Gap of the spin-3/2 XXZ ferromagnet with kinks

An infinite spin-3/2 chain has H = Σhᵢ, with h = 9/4 − SᶻSᶻ′ − (8/17)(SˣSˣ′ + SʸSʸ′) + (45/34)(Sᶻ − Sᶻ′), where the prime marks the right site. Bound Δ, the infimum of the positive spectrum above the two polarized states and the kinks from down on the left to up on the right.

All bounds are rounded outwards (lower ones down, upper ones up). The percentage width comes from the printed bounds, as does the percentage after “at least”, which is rounded down.

Count Sᶻ + 3/2 particles on each site. A diagonal similarity turns −H into a Markov generator. A particle hops from a site with a to a neighbour with b at rate u(a)v(b) times 16/17 to the right and 1/17 to the left, where u(1…3) = 1, 2, 3 and v(0…2) = 3, 2, 1. By occupations, minus the generator has these nonzero blocks on one bond:
01 10 (and 1 more with this spectrum): [[3,−3], [−48,48]]/17, eigenvalues 0, 3
02 11 20 (and 1 more with this spectrum): [[6,−6,0], [−32,34,−2], [0,−96,96]]/17, characteristic polynomial x(289x² − 2312x + 3660), eigenvalues 0, (68 − 2√241)/17, (68 + 2√241)/17
03 12 21 30: [[9,−9,0,0], [−16,20,−4,0], [0,−64,65,−1], [0,0,−144,144]]/17, characteristic polynomial x(289x³ − 4046x² + 15057x − 13860), eigenvalues 0, 1.38, 4.04, 8.58
The largest eigenvalue of any block is at most 43/5. The slowest blocks on two bonds are
001 010 100 (and 1 more with this spectrum): [[3,−3,0], [−48,51,−3], [0,−48,48]]/17, eigenvalues 0, 39/17, 63/17
002 011 020 101 110 200 (and 1 more with this spectrum): [[6,−6,0,0,0,0], [−32,37,−2,−3,0,0], [0,−96,102,0,−6,0], [0,−48,0,51,−3,0], [0,0,−32,−48,82,−2], [0,0,0,0,−96,96]]/17, eigenvalues 0, 1.86, 3.22, 4.31, 5.86, …
3 particles (and 1 more with this spectrum): eigenvalues 0, 1.27, 2.75, 3.59, 4.79, …
4 particles (and 1 more with this spectrum): eigenvalues 0, 1.80, 2.79, 3.76, 4.57, …

Upper bounds. A lone particle or hole has the band w(1 − (8/17)cos k), with w = 3, so Δ ≤ 27/17. A kink's sector has exactly one zero mode, so by min–max the second level of any truncation is at least Δ. The configurations …0033…, …001233…, …0010233…, …002133…, …0013233… give [[9,−9,0,0,0], [−16,26,−3,−4,−3], [0,−48,60,0,0], [0,−64,0,77,0], [0,−48,0,0,60]]/17, whose lowest level is about 0.0364 and whose second is at most 1.38. A droplet, a few particles in the empty chain or holes in the full one, has no zero mode, so its first level counts. It is taken up to translation, at k = 0. Keeping more and more configurations, and leaving out sectors that repeat a last bound:
sector of | configurations kept | Δ ≤ | seconds, including any abandoned larger truncations
…0033… | 5, 22, 198 | 1.38, 1.165, 1.13527 | 0.7
…00133… | 7, 27, 232 | 2.05, 1.56, 1.47 | 0.8
…00200… | 3, 5, 9, 15, 31 | 3.29, 3.10, 3.06, 3.06, 3.06 | 0.04
…00300… | 6, 15, 45, 120, 496 | 4.77, 4.38, 4.32, 4.32, 4.32 | 0.9
…003100… | 10, 31, 122, 441 | 6.00, 5.47, 5.37, 5.37 | 1

Lower bounds. Let εₘ be the least nonzero level of m consecutive terms with open ends. Terms more than 1 apart commute, so their products are ≥ 0, and ‖h‖ ≤ 43/5. Squaring the block and adding its translates, as Knabe did, then gives Δ ≥ (mεₘ − 43/5)/(m − 1), which no length below makes positive. More flexibly, a semidefinite program makes Σᵢⱼhᵢhⱼ/(m − |i − j|) − γΣhᵢ/m + Y⊗1 − 1⊗Y ≥ 0 on the block, where Y acts on the excited states of m − 1 terms, within each class of strings that they connect. Over all translates Y cancels and only distant products are missing, so H² ≥ γH and Δ ≥ γ.
m | largest matrix | εₘ ≥ | particles in it | unknowns in Y | γ | seconds
2 | 12 | 1.271 | 3 | 14 | 1.119 | 0.05
3 | 44 | 1.176 | 6 | 258 | 1.13430 | 0.2
4 | 155 | 1.159 | 6 | 3918 | 1.13503 | 16
5 | 580 | 1.143 | 9 | – | not run | 1

What mattered at m = 3. Each version of that inequality is limited by a worst block state (uncertified), whose products at distance 0, 1, … add up to about the best γ, in units of its energy. With Y = 0 it has 10, 80, 10% of its energy on successive terms, whereas Y forces equal shares.
version | % of its energy in the leading parts of h, by particles n on the bond | products by distance | γ
Y = 0 | n = 3: 78, n = 1: 8, n = 5: 8, n = 2: 3, the rest: 3 | 1.701, −0.750, 0.002 | 0.952
no products beyond distance 1 | n = 3: 80, n = 1: 8, n = 5: 8, n = 2: 2, the rest: 2 | 1.686, −0.557 | 1.1294
full | n = 3: 80, n = 1: 8, n = 5: 8, n = 2: 2, the rest: 2 | 1.685, −0.552, 0.002 | 1.13430

So 1.13503 ≤ Δ ≤ 1.13527, a width of 0.021% of the upper bound. The sector of …0033… therefore has a level at least 28% below the lone particle's and hole's bands.